Entropy of a four-state model with anisotropic exclusions on the square lattice

Each site of the infinite square lattice is in one of the states a, b, c, d. Neighbours along x may not form the pairs ad, bb, cc or cd, and neighbours along y may not form the pairs ab, ad or bd, in either order. All allowed configurations have weight 1. Bound κ = lim Z^(1/N), where Z sums these weights on a rectangle of N sites with free boundaries. The entropy per site is ln κ.

Bounds are rounded outwards (lower ones down, upper ones up). Gaps and percentages come from the printed numbers.

Let λₙ and μₙ be the growth factors of Z per row on an open strip and on a cylinder, with rows of n sites along x. Building Z column by column instead uses a matrix S that is symmetric, because the weights are mirror symmetric. Rayleigh's principle for S, with half of a strip as trial vector, gives κ^(n−m) ≥ λₙ/λₘ for odd m < n, and tr Sⁿ gives κⁿ ≤ μₙ for even n (Calkin–Wilf).

Each growth factor is the top eigenvalue of a transfer matrix T. Rows equivalent under spatial symmetry form one class. Entry (i, j) sums the weights of all rows of class j that can follow one of class i. Rows that are forbidden, or that nothing can follow, are left out.

Strip of 1, on a, b, c, d: T = [1 0 1 0; 0 1 1 0; 1 1 1 1; 0 0 1 1] has the characteristic factor x² − 2x − 2, so λ₁ = 1 + √3 ≈ 2.7321.
Strip of 2, on aa, ab, ac, bc, bd, dd: T = [1 0 2 0 0 0; 0 1 1 1 0 0; 1 1 2 1 0 0; 0 1 1 2 1 0; 0 0 0 1 1 0; 0 0 0 0 0 1] has the characteristic factor x³ − 6x² + 7x + 3, so λ₂ ≈ 4.1284. Closing it changes nothing, so μ₂ = λ₂.
Strip of 3, on aaa, aab, aac, aba, abc, abd, aca, acb, bab, bac, bcb, bdb, bdd, cac, cbc, cbd, dbd, ddd: T = [1 0 2 0 0 0 1 0 0 0 0 0 0 1 0 0 0 0; 0 1 1 0 0 0 0 1 0 1 0 0 0 1 0 0 0 0; 1 1 2 0 0 0 1 1 0 1 0 0 0 1 0 0 0 0; 0 0 0 1 2 0 1 0 0 0 0 0 0 0 1 0 0 0; 0 0 0 1 2 1 1 1 0 0 0 0 0 0 1 1 0 0; 0 0 0 0 1 1 0 0 0 0 0 0 0 0 1 1 0 0; 1 0 2 1 2 0 1 0 0 0 0 0 0 1 1 0 0 0; 0 1 1 0 1 0 0 1 0 1 0 0 0 1 1 0 0 0; 0 0 0 0 0 0 0 0 1 2 1 0 0 1 0 0 0 0; 0 1 1 0 0 0 0 1 1 2 1 0 0 1 0 0 0 0; 0 0 0 0 0 0 0 0 1 2 1 1 0 1 1 0 0 0; 0 0 0 0 0 0 0 0 0 0 1 1 0 0 0 0 0 0; 0 0 0 0 0 0 0 0 0 0 0 0 1 0 0 0 0 0; 1 2 2 0 0 0 1 2 1 2 1 0 0 1 0 0 0 0; 0 0 0 1 2 2 1 2 0 0 1 0 0 0 1 2 1 0; 0 0 0 0 1 1 0 0 0 0 0 0 0 0 1 2 1 0; 0 0 0 0 0 0 0 0 0 0 0 0 0 0 1 2 1 0; 0 0 0 0 0 0 0 0 0 0 0 0 0 0 0 0 0 1], so λ₃ ≈ 7.7524.
Cylinder of 3, on aaa, aab, aac, abc, bdd, ddd: T = [1 0 3 0 0 0; 0 1 1 2 0 0; 1 1 3 2 0 0; 0 1 1 3 0 0; 0 0 0 0 1 0; 0 0 0 0 0 1] has the characteristic factor x⁴ − 8x³ + 14x² − 1, so μ₃ ≈ 5.4262.
Cylinder of 4, on aaaa, aaab, aaac, aabc, abab, abac, abcb, abdb, acac, acbc, bcbc, bcbd, bdbd, bddd, dddd: T = [1 0 4 0 0 0 0 0 2 0 0 0 0 0 0; 0 1 1 2 0 1 0 0 1 1 0 0 0 0 0; 1 1 4 2 0 1 0 0 2 1 0 0 0 0 0; 0 1 1 3 0 1 0 0 1 2 0 0 0 0 0; 0 0 0 0 1 2 2 0 1 0 1 0 0 0 0; 0 1 1 2 1 2 2 0 1 1 1 0 0 0 0; 0 0 0 0 1 2 2 1 1 1 1 1 0 0 0; 0 0 0 0 0 0 1 1 0 0 1 1 0 0 0; 1 2 4 4 1 2 2 0 2 2 1 0 0 0 0; 0 1 1 4 0 1 1 0 1 3 1 0 0 0 0; 0 0 0 0 1 2 2 2 1 2 2 2 1 0 0; 0 0 0 0 0 0 1 1 0 0 1 2 1 0 0; 0 0 0 0 0 0 0 0 0 0 1 2 1 0 0; 0 0 0 0 0 0 0 0 0 0 0 0 0 1 0; 0 0 0 0 0 0 0 0 0 0 0 0 0 0 1], so μ₄ ≈ 11.481.

Each eigenvalue lies between a Rayleigh quotient and the largest ratio (Tv)ᵢ/vᵢ of a positive vector (Collatz–Wielandt), and what follows uses those enclosures unrounded, or the exact values. The table takes the best m, and gives the least gap so far in ln κ over the entropy, Δ ≈ 0.598 per site. The time at n = 5 includes finding μ₅.
n | m | κ ≥ | κ ≤ | gap/Δ | time
2 | 1 | 1.5111 | 2.0319 | 50% | <0.01 s
3 | 1 | 1.6845 | – | 31% | <0.01 s
4 | 3 | 1.7904 | 1.8408 | 4.6% | <0.01 s
5 | 3 | 1.8075 | – | 3.1% | 0.02 s
6 | 5 | 1.8149 | 1.8217 | 0.63% | 0.07 s
7 | 5 | 1.8168 | – | 0.45% | 0.08 s
8 | 7 | 1.81753 | 1.81865 | 0.10% | 2 s
9 | 7 | 1.81774 | – | 0.084% | 2 s

Parity matters here: λ₃/λ₂ = 1.878 exceeds κ and μ₃^(1/3) = 1.757 is below κ. Strips and cylinders with rows along y give 1.816 ≤ κ ≤ 1.833 up to n = 6.

Altogether 1.81774 ≤ κ ≤ 1.81865, so 0.59759 ≤ ln κ ≤ 0.59810. Averaging each interaction independently, like Pauling, gives κ ≈ 4 × (5/8)² = 1.5625, whose logarithm lies 25% of Δ below the lower bound.